Freezing one spin at a time: a lower bound for pentadienal in the Hubbard model

The molecule is C₅H₆O, with the SMILES C=CC=CC=O. Its six heavy atoms, numbered in that order, have one π orbital each, and the five bonds are 1–2–3–4–5–6. The Hamiltonian is H = −t Σ hᵢⱼ + Σ εᵢnᵢ + U Σ nᵢ↑nᵢ↓, where hᵢⱼ = Σσ (c†ᵢσ cⱼσ + h.c.) hops along a bond. Here t = 1 and U = 4, so energies are in units of t. The site energy εᵢ is −1 on oxygen 6, and 0 elsewhere.

We bound E₀, the lowest energy of this finite lattice model with six π electrons, from below using only 6×6 matrices.

Bounds are rounded outwards (lower ones down, upper ones up), unless marked “about”. Gaps and percentages come from the printed numbers.

The Hückel levels are −1.942, −1.497, −0.709, 0.241, 1.136 and 1.771, so six free electrons close a shell below a gap of 0.950. Minimizing the one-body part and the interaction separately gives about −8.30. From above, the best determinant found, which breaks spin symmetry with |n↑ − n↓| up to 0.88, gives −3.398 and a Lanczos vector of spin 0 over 400 determinants gives E₀ ≤ −4.127, a correlation energy of 0.729.

Every multiplet has a state with three electrons of each spin. Write H = H↑ + H↓, where H↑ has the up spins' one-body terms and half of the interaction. The down electrons don't move in H↑ (a Falicov–Kimball model), so its minimum is found by freezing them on three atoms, raising those by 2, and filling the lowest three levels. H↓ has the same minimum. There are 20 patterns, and all were bounded in interval arithmetic in <0.01 s. These are the lowest eight and the highest two. A bond is cut if just one of its ends holds a frozen electron.

frozen on | equivalent patterns | bonds cut | moving electrons there | energy ≥
{1, 3, 5} | 1 | 5 | 0.44 | −2.6653
{2, 3, 5} | 1 | 4 | 0.47 | −2.4850
{2, 4, 5} | 1 | 4 | 0.45 | −2.4434
{1, 4, 5} | 1 | 3 | 0.53 | −2.3282
{1, 3, 4} | 1 | 3 | 0.50 | −2.3047
{1, 2, 5} | 1 | 3 | 0.53 | −2.2733
{1, 2, 4} | 1 | 3 | 0.42 | −2.1751
{2, 3, 4} | 1 | 2 | 0.56 | −2.0807
{1, 2, 6} | 1 | 2 | 0.86 | −1.4723
{3, 5, 6} | 1 | 3 | 1.12 | −1.4577

With {1, 3, 5} frozen, the filled levels are −1.412, −0.917 and −0.336, and the next is 2.075. No pattern cuts more than its five bonds. Before rounding, the filled levels add up to the table's first energy, so E₀ ≥ 2×(−2.6653) = −5.3306. That closes 71% of the distance from −8.30 to the upper bound and leaves 165% of the correlation energy.

Nothing yet makes the frozen and the moving electrons share one density, as the two spins do at Sᶻ = 0 in any multiplet. Adding Σ wᵢ(nᵢ↑ − nᵢ↓) to H↑ and subtracting it from H↓ leaves H unchanged, and keeps the halves mirror images. A moving electron now pays wᵢ and a frozen one −wᵢ. The table gives densities per spin and atom for the pattern above, each rounded on its own, and tuned values of w, with w₁ = 0.

atom | frozen | moving | trial state | w
1 | 1 | 0.12 | 0.50 | 0
2 | 0 | 0.80 | 0.50 | −0.05
3 | 1 | 0.17 | 0.50 | −0.03
4 | 0 | 0.82 | 0.50 | −0.06
5 | 1 | 0.16 | 0.47 | 0.07
6 | 0 | 0.93 | 0.54 | 0.57

lowest patterns now | bonds cut | filled levels' sum ≥ | Σw over the pattern | energy ≥
{1, 3, 5} | 5 | −2.2226 | 0.04 | −2.2626
{2, 4, 6} | 5 | −1.8025 | 0.46 | −2.2625
{1, 3, 6} | 4 | −1.7163 | 0.54 | −2.2563
{1, 4, 6} | 4 | −1.6652 | 0.51 | −2.1752
{2, 5, 6} | 3 | −1.4652 | 0.59 | −2.0552
{2, 3, 6} | 3 | −1.5470 | 0.49 | −2.0370

So E₀ ≥ 2×(−2.2626) = −4.5252, and the gap shrinks by 67%, to 55% of the correlation energy. For other U and electron numbers N the same steps give:

U | N | a lowest pattern at w = 0 | bonds cut | E₀ ≥ | with tuned w | E₀ ≤ (determinant)
−4 | 6 | {2, 4, 6} | 5 | −17.331 | −16.916 | −16.275
0.5 | 6 | {1, 3, 5} | 5 | −7.743 | −7.537 | −7.496
2 | 6 | {1, 3, 5} | 5 | −6.457 | −5.840 | −5.181
8 | 6 | {1, 3, 5} | 5 | −4.119 | −3.211 | −2.237
16 | 6 | {1, 3, 5} | 5 | −3.178 | −2.218 | −1.623
4 | 4 | {1, 2} | 1 | −6.058 | −5.516 | −4.575
4 | 8 | {2, 3, 4, 5} | 2 | 0.924 | 1.758 | 2.717